Energy bounds for the spin-½ Ising–XX chain with copper-mean bonds

An infinite chain has spins Sₙ of length ½ (ħ = 1). A bond of type A adds SᶻₙSᶻₙ₊₁ to H, and one of type B adds 0.5 (SˣₙSˣₙ₊₁ + SʸₙSʸₙ₊₁). The letters are those of the infinite word that A → ABB, B → A generates. Bound the ground-state energy per site, e.

Bounds are rounded outwards (lower ones down, upper ones up). Gaps come from the printed bounds.

The word begins ABBAAABBABBABBAAABBAAABB. The letter counts transform by [[1, 1], [2, 0]], with leading eigenvalue 2, so A and B have frequencies 1/2 and 1/2. Counting longer words in the substituted ones gives theirs likewise. Share each term equally among the windows of three spins that hold it. H is the sum of the windows' operators, so e is at least the mean of their lowest levels.

bonds | frequency | operator | lowest level
AA | 1/4 | 0.5 Sᶻ₁Sᶻ₂ + 0.5 Sᶻ₂Sᶻ₃ | −0.25
AB | 1/4 | 0.5 Sᶻ₁Sᶻ₂ + 0.25 (Sˣ₂Sˣ₃ + Sʸ₂Sʸ₃) | −√2/8 ≈ −0.1768
BA | 1/4 | 0.25 (Sˣ₁Sˣ₂ + Sʸ₁Sʸ₂) + 0.5 Sᶻ₂Sᶻ₃ | −√2/8 ≈ −0.1768
BB | 1/4 | 0.25 (Sˣ₁Sˣ₂ + Sʸ₁Sʸ₂) + 0.25 (Sˣ₂Sˣ₃ + Sʸ₂Sʸ₃) | −√2/8 ≈ −0.1768

So e ≥ −0.1951.

On four spins equal shares give −0.1953. Shares may depend on the word, if they still add up along the chain. These optimized and rounded ones do better:

bonds | frequency | operator | lowest level
AAA | 1/8 | Sᶻ₂Sᶻ₃ | −0.25
AAB | 1/8 | 0.7 Sᶻ₂Sᶻ₃ + 0.2 (Sˣ₃Sˣ₄ + Sʸ₃Sʸ₄) | −√65/40 ≈ −0.2016
ABB | 1/4 | 0.3 Sᶻ₁Sᶻ₂ + 0.2 (Sˣ₂Sˣ₃ + Sʸ₂Sʸ₃) + 0.1 (Sˣ₃Sˣ₄ + Sʸ₃Sʸ₄) | −0.1517
BAA | 1/8 | 0.2 (Sˣ₁Sˣ₂ + Sʸ₁Sʸ₂) + 0.7 Sᶻ₂Sᶻ₃ | −√65/40 ≈ −0.2016
BAB | 1/8 | 0.2 (Sˣ₁Sˣ₂ + Sʸ₁Sʸ₂) + 0.4 Sᶻ₂Sᶻ₃ + 0.2 (Sˣ₃Sˣ₄ + Sʸ₃Sʸ₄) | −√5/10 ≈ −0.2236
BBA | 1/4 | 0.1 (Sˣ₁Sˣ₂ + Sʸ₁Sʸ₂) + 0.2 (Sˣ₂Sˣ₃ + Sʸ₂Sʸ₃) + 0.3 Sᶻ₃Sᶻ₄ | −0.1517

So e ≥ −0.1855.

On five spins equal shares give −0.1880. These optimized and rounded ones do better:

bonds | frequency | operator | lowest level
AAAB | 1/8 | 0.4 Sᶻ₂Sᶻ₃ | −0.1
AABB | 1/8 | 0.1 Sᶻ₁Sᶻ₂ + Sᶻ₂Sᶻ₃ + 0.4 (Sˣ₃Sˣ₄ + Sʸ₃Sʸ₄) + 0.1 (Sˣ₄Sˣ₅ + Sʸ₄Sʸ₅) | −0.3690
ABBA | 1/4 | 0 | 0
BAAA | 1/8 | 0.4 Sᶻ₃Sᶻ₄ | −0.1
BABB | 1/8 | 0.1 (Sˣ₁Sˣ₂ + Sʸ₁Sʸ₂) + 0.5 Sᶻ₂Sᶻ₃ + 0.3 (Sˣ₃Sˣ₄ + Sʸ₃Sʸ₄) + 0.1 (Sˣ₄Sˣ₅ + Sʸ₄Sʸ₅) | −0.2473
BBAA | 1/8 | 0.1 (Sˣ₁Sˣ₂ + Sʸ₁Sʸ₂) + 0.4 (Sˣ₂Sˣ₃ + Sʸ₂Sʸ₃) + Sᶻ₃Sᶻ₄ + 0.1 Sᶻ₄Sᶻ₅ | −0.3690
BBAB | 1/8 | 0.1 (Sˣ₁Sˣ₂ + Sʸ₁Sʸ₂) + 0.3 (Sˣ₂Sˣ₃ + Sʸ₂Sʸ₃) + 0.5 Sᶻ₃Sᶻ₄ + 0.1 (Sˣ₄Sˣ₅ + Sʸ₄Sʸ₅) | −0.2473

So e ≥ −0.1791.

From above, cut the chain into blocks in symmetrized ground states, so that cut bonds average to zero. For example, open blocks have ground energies −0.250 for A, −0.250 for B, −0.750 for AAA, −0.604 for AAB, −0.543 for ABB and −0.559 for BAB. Optimized cuts give e ≤ −0.124 for blocks of up to 2 spins, −0.154 for 4, −0.160 for 6, −0.164 for 8, −0.1667 for 10, −0.1691 for 12 and −0.1698 for 14. With up to six, the main blocks are BBAAA (23% of the spins), BABB (19%) and BAAA (19%). After 10 substitutions A and B become blocks of 1365 and 683 spins that tile the chain with the frequencies of A and B. On them, matrix-product states of bond dimension 16 have energies of at most −239.334 and −119.709, so the mean energy over the mean length gives e ≤ −0.17531.

In the optimized lower bounds below, each window may pass to the next any operator on their common spins, which can beat the shares printed above. A gap is the distance to −0.17531, as a fraction of |e| ≈ 0.17531.

spins | words | equal shares | gap | optimized | gap | time
3 | 4 | −0.1951 | 11% | −0.1951 | 11% | 0.1 s
4 | 6 | −0.1953 | 11% | −0.1812 | 3.4% | 0.4 s
5 | 7 | −0.1880 | 7.2% | −0.1769 | 0.91% | 0.6 s
6 | 8 | −0.187 | 6.7% | −0.1764 | 0.62% | 1 s
7 | 10 | −0.1843 | 5.1% | −0.17575 | 0.25% | 13 s

Hence −0.17575 ≤ e ≤ −0.17531. The lower bound comes from the optimized windows of seven spins in this table, by a separate certificate that is not printed.